Positive operators on two qubits: is AB + BA ≥ 0?

X, Y, Z are Pauli matrices, and a string is a product of them. Show that A and B are nonnegative, and decide whether AB + BA ≥ 0, as it would be for numbers.
  (a) A = 6 − X₁X₂ − Z₂ − 4Y₁Y₂; B = 6 + X₁ − 2X₂ − 3Z₁X₂
  (b) A = 9 − 3X₁X₂ − 4Z₂ − 4Y₁Y₂; B = 7 − 2X₁ + 4X₂ + Z₁X₂
  (c) A = 5 + X₁X₂ − 3Z₂ + 2Y₁Y₂; B = 8 − 2X₁ − 4X₂ − 2Z₁X₂
  (d) A = 7 + X₁X₂ − 3Z₂ − 3Y₁Y₂; B = 6 − 2X₁ + 3X₂ − 2Z₁X₂

Bounds are rounded outwards (lower ones down, upper ones up).

(a) A sum Σ aP of mutually anticommuting strings squares to Σ a², so it is at least −√(Σ a²). Splitting the terms into such groups,
  −Z₂ − 4Y₁Y₂ ≥ −√(1 + 16) = −√17
  −X₁X₂ ≥ −1
and A ≥ 5 − √17 ≥ 0.87. Likewise
  X₁ − 3Z₁X₂ ≥ −√(1 + 9) = −√10
  −2X₂ ≥ −2
and B ≥ 4 − √10 ≥ 0.83. If A and B commuted, that would settle it. But AB − BA = −6iY₁ + 4iY₂ + 14iZ₁Y₂ − 16iY₁Z₂.

Anticommuting pairs drop out of the symmetric product: AB + BA = 72 − 26X₂ + 16X₁ − 12X₁X₂ + 22X₁Z₂ − 12Z₂ − 48Y₁Y₂ − 36Z₁X₂. The question is whether M = AB + BA = 72 + 2H is nonnegative, where H = −13X₂ + 8X₁ − 6X₁X₂ + 11X₁Z₂ − 6Z₂ − 24Y₁Y₂ − 18Z₁X₂.

Take the state (unnormalized, with Z = 1 on ↑):
  5|↑↑⟩ + 5|↑↓⟩ + 2|↓↑⟩ − 2|↓↓⟩ on sites 1 and 2, with ⟨X₁⟩ = ⟨Z₂⟩ = ⟨X₁X₂⟩ = 0, ⟨X₂⟩ = 21/29, ⟨X₁Z₂⟩ = ⟨Y₁Y₂⟩ = 20/29, ⟨Z₁X₂⟩ = 1
This gives ⟨H⟩ = −13·(21/29) + 11·(20/29) − 24·(20/29) − 18 = −1055/29 ≤ −36.3793. Then ⟨M⟩ = 72 + 2·(−1055/29) = −22/29 ≤ −0.7586, so the inequality is false. M's least eigenvalue (uncertified) is about −0.784.

(b) Grouping the terms,
  −4Z₂ − 4Y₁Y₂ ≥ −√(16 + 16) = −4√2
  −3X₁X₂ ≥ −3
and A ≥ 6 − 4√2 ≥ 0.34. Likewise
  −2X₁ + Z₁X₂ ≥ −√(4 + 1) = −√5
  4X₂ ≥ −4
and B ≥ 3 − √5 ≥ 0.76. But AB − BA = 6iY₁ − 32iY₂ − 24iZ₁Y₂ + 32iY₁Z₂.

Now AB + BA = 126 + 84X₂ − 60X₁ − 42X₁X₂ + 8X₁Z₂ − 56Z₂ − 56Y₁Y₂ + 18Z₁X₂. The question is whether M = AB + BA = 126 + 2H is nonnegative, where H = 42X₂ − 30X₁ − 21X₁X₂ + 4X₁Z₂ − 28Z₂ − 28Y₁Y₂ + 9Z₁X₂.

Take the state:
  2|↑↑⟩ − |↑↓⟩ + |↓↑⟩ − |↓↓⟩ on sites 1 and 2, with ⟨X₁⟩ = 6/7, ⟨X₂⟩ = ⟨X₁X₂⟩ = −6/7, ⟨Z₂⟩ = 3/7, ⟨X₁Z₂⟩ = ⟨Y₁Y₂⟩ = 2/7, ⟨Z₁X₂⟩ = −2/7
This gives ⟨H⟩ = 42·(−6/7) − 30·(6/7) − 21·(−6/7) + 4·(2/7) − 28·(3/7) − 28·(2/7) + 9·(−2/7) = −456/7 ≤ −65.1428. Then ⟨M⟩ = 126 + 2·(−456/7) = −30/7 ≤ −4.2857, so the inequality is false. M's least eigenvalue is about −5.242.

(c) Grouping the terms,
  −3Z₂ + 2Y₁Y₂ ≥ −√(9 + 4) = −√13
  X₁X₂ ≥ −1
and A ≥ 4 − √13 ≥ 0.39. Likewise
  −2X₁ − 2Z₁X₂ ≥ −√(4 + 4) = −2√2
  −4X₂ ≥ −4
and B ≥ 4 − 2√2 ≥ 1.17. But AB − BA = 4iY₁ + 24iY₂ + 20iZ₁Y₂ + 16iY₁Z₂.

Now AB + BA = 80 − 44X₂ − 28X₁ + 16X₁X₂ + 4X₁Z₂ − 48Z₂ + 32Y₁Y₂ − 20Z₁X₂. The question is whether M = AB + BA = 80 + 4H is nonnegative, where H = −11X₂ − 7X₁ + 4X₁X₂ + X₁Z₂ − 12Z₂ + 8Y₁Y₂ − 5Z₁X₂.

Take the state:
  4|↑↑⟩ + 2|↑↓⟩ + |↓↑⟩ + |↓↓⟩ on sites 1 and 2, with ⟨X₁⟩ = ⟨Z₂⟩ = ⟨X₁X₂⟩ = 6/11, ⟨X₂⟩ = 9/11, ⟨X₁Z₂⟩ = 2/11, ⟨Y₁Y₂⟩ = −2/11, ⟨Z₁X₂⟩ = 7/11
This gives ⟨H⟩ = −11·(9/11) − 7·(6/11) + 4·(6/11) + 2/11 − 12·(6/11) + 8·(−2/11) − 5·(7/11) = −238/11 ≤ −21.6363. Then ⟨M⟩ = 80 + 4·(−238/11) = −72/11 ≤ −6.5454, so the inequality is false. M's least eigenvalue is about −6.905.

(d) Grouping the terms,
  −3Z₂ − 3Y₁Y₂ ≥ −√(9 + 9) = −3√2
  X₁X₂ ≥ −1
and A ≥ 6 − 3√2 ≥ 1.75. Likewise
  −2X₁ − 2Z₁X₂ ≥ −√(4 + 4) = −2√2
  3X₂ ≥ −3
and B ≥ 3 − 2√2 ≥ 0.17. But AB − BA = 4iY₁ − 18iY₂ + 18iY₁Z₂.

Now AB + BA = 84 + 38X₂ − 22X₁ + 12X₁X₂ + 24X₁Z₂ − 36Z₂ − 36Y₁Y₂ − 28Z₁X₂. The question is whether M = AB + BA = 84 + 2H is nonnegative, where H = 19X₂ − 11X₁ + 6X₁X₂ + 12X₁Z₂ − 18Z₂ − 18Y₁Y₂ − 14Z₁X₂.

Take the state:
  5|↑↑⟩ − |↑↓⟩ + 6|↓↑⟩ − 5|↓↓⟩ on sites 1 and 2, with ⟨X₁⟩ = 70/87, ⟨X₂⟩ = −70/87, ⟨Z₂⟩ = 35/87, ⟨X₁X₂⟩ = −62/87, ⟨X₁Z₂⟩ = ⟨Z₁X₂⟩ = 50/87, ⟨Y₁Y₂⟩ = 38/87
This gives ⟨H⟩ = 19·(−70/87) − 11·(70/87) + 6·(−62/87) + 12·(50/87) − 18·(35/87) − 18·(38/87) − 14·(50/87) = −134/3 ≤ −44.6666. Then ⟨M⟩ = 84 + 2·(−134/3) = −16/3 ≤ −5.3333, so the inequality is false. M's least eigenvalue is about −5.692.